Barta bounds for the 2pσ level of an electron and the charges 3 and −2 at R = 3

An electron in ℝ³ has H = −½Δ − 3/r_A + 2/r_B in atomic units, with A and B fixed 3 apart. With ξ = (r_A+r_B)/3 and η = (r_B−r_A)/3, 2pσ is f(ξ)g(η), where f has no node and g has one node. We enclose its energy E without any integral.

Bounds are rounded outwards (lower ones down, upper ones up). Gaps come from the printed bounds.

For E = −(2/9)p², 2r_Ar_B(H−E) acts on fg as the sum of
X = −(ξ²−1)∂² − 2ξ∂ + p²(ξ²−1) − 3ξ and Y = −(1−η²)∂² + 2η∂ + p²(1−η²) − 15η.
X's lowest eigenvalue α and Y's second β grow with p and cancel at 2pσ, so α + β ≥ 0 at some p proves E ≥ −(2/9)p². Barta's inequality, applied between the nodes, keeps them within the ranges of Xf/f and Yg/g for trial functions with the right numbers of nodes. These ratios have poles unless Xf and Yg vanish at the nodes.

From below, take p = 1.229, t = (ξ−1)/(ξ+1) in [0,1), and f = (ξ+1)^(0.221) e^(−1.229ξ)h(t). Then Xf/f has the term (2.458×1.221 − 3)ξ ≥ 0.001218, and the rest is −0.7642 − 0.0488t − [t(1−t)²h″ + (1 − 6.474t + 0.558t²)h′]/h. Put h = exp(∫v dt) with v = 0.008. That makes the rest
−0.7722 + 0.0029t − 0.0043t² − (6×10⁻⁵)t³,
whose turning and end values are −0.7722 at t = 0, −0.7717 at 0.33 and −0.7737 at 1. Adding the ξ term's 0.001218, α ≥ −0.773.
Put g = (η−0.818)exp(∫v dη) with v = ℓ + (η−0.818)(−0.66 + 0.388η − 0.163η²), where ℓ ≈ 2.4722 has the least degree that makes Yg vanish at 0.818. Then Yg/g = 1.5104 − 15η − 1.5104η² − (1−η²)(8.0954 − 4.8453η + 3.6069η² − 2.0010η³ + 0.5904η⁴ − 0.1700η⁵ + 0.0266η⁶) + 2η(3.0121 − 0.9774η + 0.5213η² − 0.163η³) − (−7.3646 − 4.1685η + 0.994η² − 0.776η³ + 0.326η⁴), the last bracket coming from differentiating the factor (η−0.818). That is
0.7796 + 0.0380η + 0.0293η² − 1.0256η³ + 2.3645η⁴ − 1.8311η⁵ + 0.5638η⁶ − 0.1700η⁷ + 0.0266η⁸,
whose turning and end values are 6.7525 at η = −1, 0.7773 at −0.09, 0.7836 at 0.16, 0.7758 at 0.51, 0.7905 at 0.86 and 0.7751 at 1. So β ≥ 0.775, α + β ≥ 0.002, and E ≥ −(2/9)(1.229)² ≥ −0.3357. Here and below, coefficients are shown rounded, but each step and value uses the exact ones.

From above, take p = 1.15, and f = (ξ+1)^(0.3) e^(−1.15ξ)h(t). Then Xf/f has the term (2.3×1.3 − 3)ξ ≤ −0.01, and the rest is −0.99 − 0.09t − [t(1−t)²h″ + (1 − 6t + 0.4t²)h′]/h. Put h = exp(∫v dt) with v = 0.02. That makes the rest
−1.01 + 0.030t − 0.007t² − 0.0004t³,
which runs from −1.010 at t = 0 to −0.988 at 1. Adding the ξ term's −0.01, α ≤ −0.99.
Put g = (η−0.82)exp(∫v dη) with v = ℓ + (η−0.82)(−0.92 + 1.11η − 0.8η²), where ℓ ≈ 2.503 has the least degree that makes Yg vanish at 0.82. Then Yg/g = 1.323 − 15η − 1.323η² − (1−η²)(8.781 − 8.392η + 12.455η² − 11.676η³ + 6.047η⁴ − 2.826η⁵ + 0.64η⁶) + 2η(3.257 − 1.830η + 1.766η² − 0.8η³) − (−7.945 − 2.786η + 0.24η² − 2.22η³ + 1.6η⁴)
= 0.487 + 2.693η − 8.897η² + 9.037η³ + 3.208η⁴ − 8.851η⁵ + 5.407η⁶ − 2.826η⁷ + 0.64η⁸,
whose turning and end values are 0.792 at η = −1, −5.831 at −0.75, 0.750 at 0.25, 0.724 at 0.46, 0.967 at 0.90 and 0.898 at 1. So β ≤ 0.97, α + β ≤ −0.02, and E ≤ −(2/9)(1.15)² ≤ −0.293.

At p = 1.229, α's floor −0.773 becomes −0.812 without the coefficient 0.008. At p = 1.229, β's floor 0.775 becomes −2.84 with the node 0.818 at 0.768, −6.14 with the node 0.818 at 0.868, −0.21 without the coefficient −0.66, 0.45 without the coefficient 0.388 and 0.67 without the coefficient −0.163. Without (ξ+1)^(0.221), Xf/f would fall like −0.542ξ and give no bound.

Tuning p, the nodes and the polynomials in the two exponents, of the listed degrees in t and η, gives these bounds on E. It starts from a fit to the finite-difference results below. The slack is how far the floors lie under α and β at the true p.
degrees | lower | upper | gap/(−E) | slack under α, β | time
0, 1 | −0.422 | none | – | 0.04, 0.7 | 60 ms
0, 2 | −0.354 | −0.106 | 74% | 0.04, 0.1 | 50 ms
1, 3 | −0.339 | −0.275 | 19% | 0.0006, 0.04 | 90 ms
1, 4 | −0.336 | −0.314 | 6.6% | 0.0006, 0.01 | 0.1 s
2, 5 | −0.3341 | −0.3279 | 1.9% | 1×10⁻⁵, 0.005 | 0.1 s
3, 7 | −0.33361 | −0.33267 | 0.28% | <10⁻⁶, 0.001 | 0.1 s
4, 9 | −0.33354 | −0.33333 | 0.063% | <10⁻⁶, 0.0003 | 0.2 s

Finite differences, uncertified, give E ≈ −0.333483 and α = −β ≈ −0.7824, with g vanishing at η ≈ 0.818.